Is there a gap in a four-state chain with the moves 01 ↔ 02 and 12 ↔ 30?

Each site of an infinite chain has the states |0⟩, |1⟩, |2⟩, |3⟩, and H = Σhᵢ, where hᵢ acts on 2 consecutive sites as 3P₁ + 2P₂ + (1/2)P₃, with orthogonal projectors on
P₁: |01⟩ − |02⟩
P₂: 2|12⟩ − |30⟩
P₃: the span of |10⟩, |31⟩
Bound Δ, the infimum of the positive spectrum over all finite defects and domain walls between zero-energy states.

All bounds are rounded outwards (lower ones down, upper ones up). The percentage width comes from the printed bounds.

The moves conserve the count N(1) + N(2) + 2N(3). Up to period 3, the repeating patterns on which no term acts are 0, 1, 2, 3, 23, 032, 132, 223 and 233.

Upper bounds. H maps a finite defect in such patterns only to other shapes and positions of it, and any positive level among these is at least Δ. A search of thousands of defects for low levels gave these examples:
- …000 111… and …000 2 111… form a closed class, which stays in place. On it 2H = [[3,−3], [−3,3]]. Here there is 1 zero mode, and the next level is 3.
- …111 000… cannot move. On it H = 1/2.
- …333 000… and …333 12 000… form a closed class, which stays in place. On it 10H = [[4,−8], [−8,21]]. Here the lowest level is (25 − √545)/20 ≤ 0.0827383.

On 3 sites, h₁+h₂ splits the strings on which it acts into connected classes:
001 002 (and 3 more with this spectrum): [[3,−3], [−3,3]]/2, eigenvalues 0, 3
010 020: [[4,−3], [−3,3]]/2, characteristic polynomial 4x² − 14x + 3, eigenvalues (7 − √37)/4, (7 + √37)/4
012 022 030: [[31,−15,−8], [−15,15,0], [−8,0,4]]/10, characteristic polynomial x(5x² − 25x + 18), eigenvalues 0, (25 − √265)/10, (25 + √265)/10
031 (and 9 more with this spectrum): 1/2
101 102: [[4,−3], [−3,4]]/2, eigenvalues 1/2, 7/2
112 130 (and 3 more with this spectrum): [[8,−4], [−4,2]]/5, eigenvalues 0, 2
121 122 301 302: [[16,0,−8,0], [0,16,0,−8], [−8,0,19,−15], [0,−8,−15,19]]/10, characteristic polynomial x(x − 2)(5x² − 25x + 24), eigenvalues 0, (25 − √145)/10, 2, (25 + √145)/10
310: 1
312 330: [[21,−8], [−8,4]]/10, characteristic polynomial 10x² − 25x + 2, eigenvalues (25 − √545)/20, (25 + √545)/20

Lower bounds. Let εₘ be the least nonzero level of m consecutive terms with open ends. Terms more than 1 apart commute, so their products are ≥ 0, and ‖h‖ ≤ 3. Squaring the block and adding its translates, as Knabe did, then gives Δ ≥ (mεₘ − 3)/(m − 1), which no length below makes positive. More flexibly, a semidefinite program makes Σᵢⱼhᵢhⱼ/(m − |i − j|) − γΣhᵢ/m + Y⊗1 − 1⊗Y ≥ 0 on the block, where Y acts on the excited states of m − 1 terms, within each class of strings that they connect. Over all translates Y cancels and only distant products are missing, so H² ≥ γH and Δ ≥ γ.
m | largest matrix | εₘ ≥ | in the class of | unknowns in Y | γ | seconds
2 | 4 | 0.0827 | 312 | 4 | fails (≈ −0.19) | 0.03
3 | 6 | 0.0827 | 0312 | 37 | 0.0337 | 0.3
4 | 12 | 0.0827 | 00312 | 244 | 0.0827382 | 1
5 | 18 | 0.0827 | 000312 | – | not run | 0.3

What mattered at m = 4. Each version of that inequality is limited by a worst block state (uncertified), whose products at distance 0, 1, … add up to about the best γ, in units of its energy. With Y = 0 it has 17, 42, 25, 16% of its energy on successive terms, whereas Y forces equal shares.
version | % of its energy in the leading parts of h | products by distance | γ
Y = 0 | P₂: 58, P₁: 42 | 2.420, −2.698, 0.063, 0.006 | none
no products beyond distance 1 | P₂: 61, P₁: 39 | 2.393, −2.497 | none
full | P₃: 82, P₂: 18 | 0.7681, −0.6854, ≈0, ≈0 | 0.0827382

So 0.0827382 ≤ Δ ≤ 0.0827383, a width of under 0.001% of the upper bound.